Spin conditions in density-matrix bounds: SCl₂⁺, (5e, 5o)

The model geometry is C2v, with these bond lengths in Å: each S–Cl 1.96. Angle: Cl1–S–Cl2 107°. H is the Coulomb Hamiltonian of 5 electrons in the 5 natural orbitals of a ²B₁ CASSCF/cc-pVTZ solution, with 22 inner orbitals (10 a₁, 2 a₂, 3 b₁, 7 b₂) kept full. This finite model is defined by its integrals in double precision, and its lower bounds say nothing about the continuum.

Orbitals (C2v labels; main atomic weights):
1 (b₂): σ(S–Cl); Cl 3p 61%, S 3p 33%
2 (a₁): σ(S–Cl); Cl 3p 50%, S 3p 40%
3 (b₁): π*(S–Cl); S 3p 78%, Cl 3p 21%
4 (a₁): σ*(S–Cl); Cl 3p 47%, S 3p 32%
5 (b₂): σ*(S–Cl); S 3p 41%, Cl 3p 38%, non-valence 16%

The determinant Φ with occupations |22100⟩ and unpaired spins up lies at −1316.2308 hartree. E is H's lowest doublet eigenvalue, in millihartree (mEh) from there, and −E will be called the correlation energy. How much does each way of imposing the spin tighten the lower bound, and can the bounds order the doublet and the quartet of this H?

Energy bounds are rounded outwards (lower ones down, upper ones up). The gaps and percentages that follow come from the printed numbers, and are rounded up where marked ≤.

⟨H⟩ is linear in the one- and two-electron density matrices (the moments), so its minimum under conditions that every state obeys is a lower bound, here certified in interval arithmetic. The minimizing moments are called the optimum. With annihilators a, occupations n = a†a and their total N, ⟨B†B⟩ ≥ 0 for any linear combination B of monomials aa (D), a†a† (Q) or a†a (G). For aaa (T1) or a†aa (T2), the three-electron terms cancel in ⟨B†B + BB†⟩ ≥ 0. T2′ is ⟨B†B + CC†⟩ ≥ 0, where C is of type a†aa and B adds single annihilators to it.

Full CI (19 ²B₁ functions) gives a state Ψ with the leading weights |22100⟩ 0.969, |11111⟩ 0.013, |20120⟩ 0.0070, |02102⟩ 0.0044, |02120⟩ 0.0031, |21110⟩ 0.0013 and occupations 1.971, 1.969, 1.000, 0.035, 0.025. Ψ proves E ≤ −34.680 and is numerically exact, so a lower bound's gap to that is its own slack. The lowest quartet (⁴A₂, led by |12110⟩ 0.799, |21101⟩ 0.187) is at most 356.662 and the lowest sextet (⁶B₁, led by |11111⟩ 1.00) is at most 771.7.

With only ⟨X(N − 5)⟩ = 0, for X = 1 or a†a, every spin is admitted. ⟨X(S_z − 1/2)⟩ = 0 admits every S ≥ 1/2. ⟨S²⟩ = 3/4 can also be put on spin-averaged moments. One can also fix ⟨S²⟩ together with any S_z of the doublet. In the top component, S_z = 1/2, which is Ψ's and has 3 ↑ and 2 ↓ electrons, ⟨S₋S₊⟩ = 3/4 − 1/2×3/2 = 0, so ⟨XS₊⟩ = 0 as well.

Lower bounds on E, with gaps over the correlation energy:
imposed | moments | DQG | DQG+T1 | DQG+T1+T2′ | seconds | ⟨S²⟩ at DQG
no spin | 70 | −37.20 (7.3%) | −34.928 (0.72%) | −34.701 (0.061%) | 0.04/0.05/0.2 | 0.77
S², averaged | 70 | −37.16 (7.2%) | −34.867 (0.54%) | −34.701 (0.061%) | 0.05/0.07/0.2 | 0.75
S_z = 1/2 alone | 153 | −35.306 (1.8%) | −34.736 (0.16%) | −34.683 (0.0087%) | 0.08/0.1/0.4 | 0.75
S², S_z = 1/2, S₊ | 153 | −35.302 (1.8%) | −34.735 (0.16%) | −34.682 (≤ 0.0058%) | 0.09/0.2/0.4 | 0.75

The top component closes 75% of the averaged DQG gap.

Even in the top component, the DQG optimum violates T1, for example on orbitals 1, 2 [σ(S–Cl)] and 4, 5 [σ*(S–Cl)]. Take B₁ = a₅↓a₅↑a₂↑ and B₂ = a₅↓a₄↑a₁↑ (braces are anticommutators).
rounded mean of | Ψ | DQG
{B₁†, B₁} = n₂↑n₅↑n₅↓ + (1−n₂↑)(1−n₅↑)(1−n₅↓) = 1 − n₂↑ − n₅↑ − n₅↓ + n₂↑n₅↑ + n₂↑n₅↓ + n₅↑n₅↓ | 0.0117 | 0.0146
{B₂†, B₂} = n₁↑n₄↑n₅↓ + (1−n₁↑)(1−n₄↑)(1−n₅↓) | 0.0081 | 0.0060
{B₁†, B₂} = [n₅↓ + (1−n₅↓)]a†₂↑a†₅↑a₄↑a₁↑ = a†₂↑a†₅↑a₄↑a₁↑ | −0.0096 | −0.0102
In the last column the cross term's size exceeds the Cauchy–Schwarz limit √(0.0146×0.0060) = 0.0094. For B = 2B₁ + 3B₂, ⟨B†B + BB†⟩ = 4×0.0146 + 9×0.0060 − 12×0.0102 = −0.0100, against 0.0045 in Ψ. Alone, this 2×2 block gives E ≥ −35.245, closing 9.2% of the gap.

There too, the DQG optimum violates T2, for example on orbitals 1, 2 [σ(S–Cl)] and 4, 5 [σ*(S–Cl)]. Take B₁ = a†₂↑a₄↑a₁↓ and B₂ = a†₁↑a₅↑a₁↓.
rounded mean of | Ψ | DQG
{B₁†, B₁} = n₁↓(1−n₂↑)n₄↑ + (1−n₁↓)n₂↑(1−n₄↑) = n₂↑ − n₁↓n₂↑ + n₁↓n₄↑ − n₂↑n₄↑ | 0.0128 | 0.0145
{B₂†, B₂} = (1−n₁↑)n₁↓n₅↑ + n₁↑(1−n₁↓)(1−n₅↑) | 0.0087 | 0.0059
{B₁†, B₂} = −[n₁↓ + (1−n₁↓)]a†₁↑a†₄↑a₅↑a₂↑ = −a†₁↑a†₄↑a₅↑a₂↑ | 0.0096 | 0.0102
In the last column the cross term's size exceeds the Cauchy–Schwarz limit √(0.0145×0.0059) = 0.0092. For B = B₁ − 2B₂, ⟨B†B + BB†⟩ = 0.0145 + 4×0.0059 − 4×0.0102 = −0.0027, against 0.0092 in Ψ. Alone, this 2×2 block gives E ≥ −35.298, closing 0.6% of the gap.

With averaged moments, the DQG optimum violates T1, for example on orbitals 1 [σ(S–Cl)] and 4, 5 [σ*(S–Cl)]. Take B₁ = a₄↓a₄↑a₁↑ and B₂ = a₅↓a₅↑a₁↑.
rounded mean of | averaged Ψ | DQG
{B₁†, B₁} = n₁↑n₄↑n₄↓ + (1−n₁↑)(1−n₄↑)(1−n₄↓) = 1 − n₁↑ − n₄↑ − n₄↓ + n₁↑n₄↑ + n₁↑n₄↓ + n₄↑n₄↓ | 0.0118 | 0.0134
{B₂†, B₂} = n₁↑n₅↑n₅↓ + (1−n₁↑)(1−n₅↑)(1−n₅↓) | 0.0042 | 0.0019
{B₁†, B₂} = [n₁↑ + (1−n₁↑)]a†₄↑a†₄↓a₅↓a₅↑ = a†₄↑a†₄↓a₅↓a₅↑ | 0.0065 | 0.0081
In the last column the cross term's size exceeds the Cauchy–Schwarz limit √(0.0134×0.0019) = 0.0050. For B = B₁ − 2B₂, ⟨B†B + BB†⟩ = 0.0134 + 4×0.0019 − 4×0.0081 = −0.0114, against 0.0026 in the averaged Ψ.

The quartet is bounded with averaged moments and ⟨S²⟩ = 15/4. With the top component's bounds and the two trial energies, that encloses its height above the doublet.
conditions | quartet ≥ | at least | at most
DQG | 256.4 | 256.4 − (−34.680) = 291.080 | 356.662 − (−35.302) = 391.964
DQG+T1 | 267.4 | 267.4 − (−34.680) = 302.080 | 356.662 − (−34.735) = 391.397
DQG+T1+T2′ | 267.4 | 267.4 − (−34.680) = 302.080 | 356.662 − (−34.682) = 391.344
DQG proves that the doublet is the lower of the two in these orbitals, and the last rung pins the splitting to a width of 89.264, or 23% of the trial energies' difference.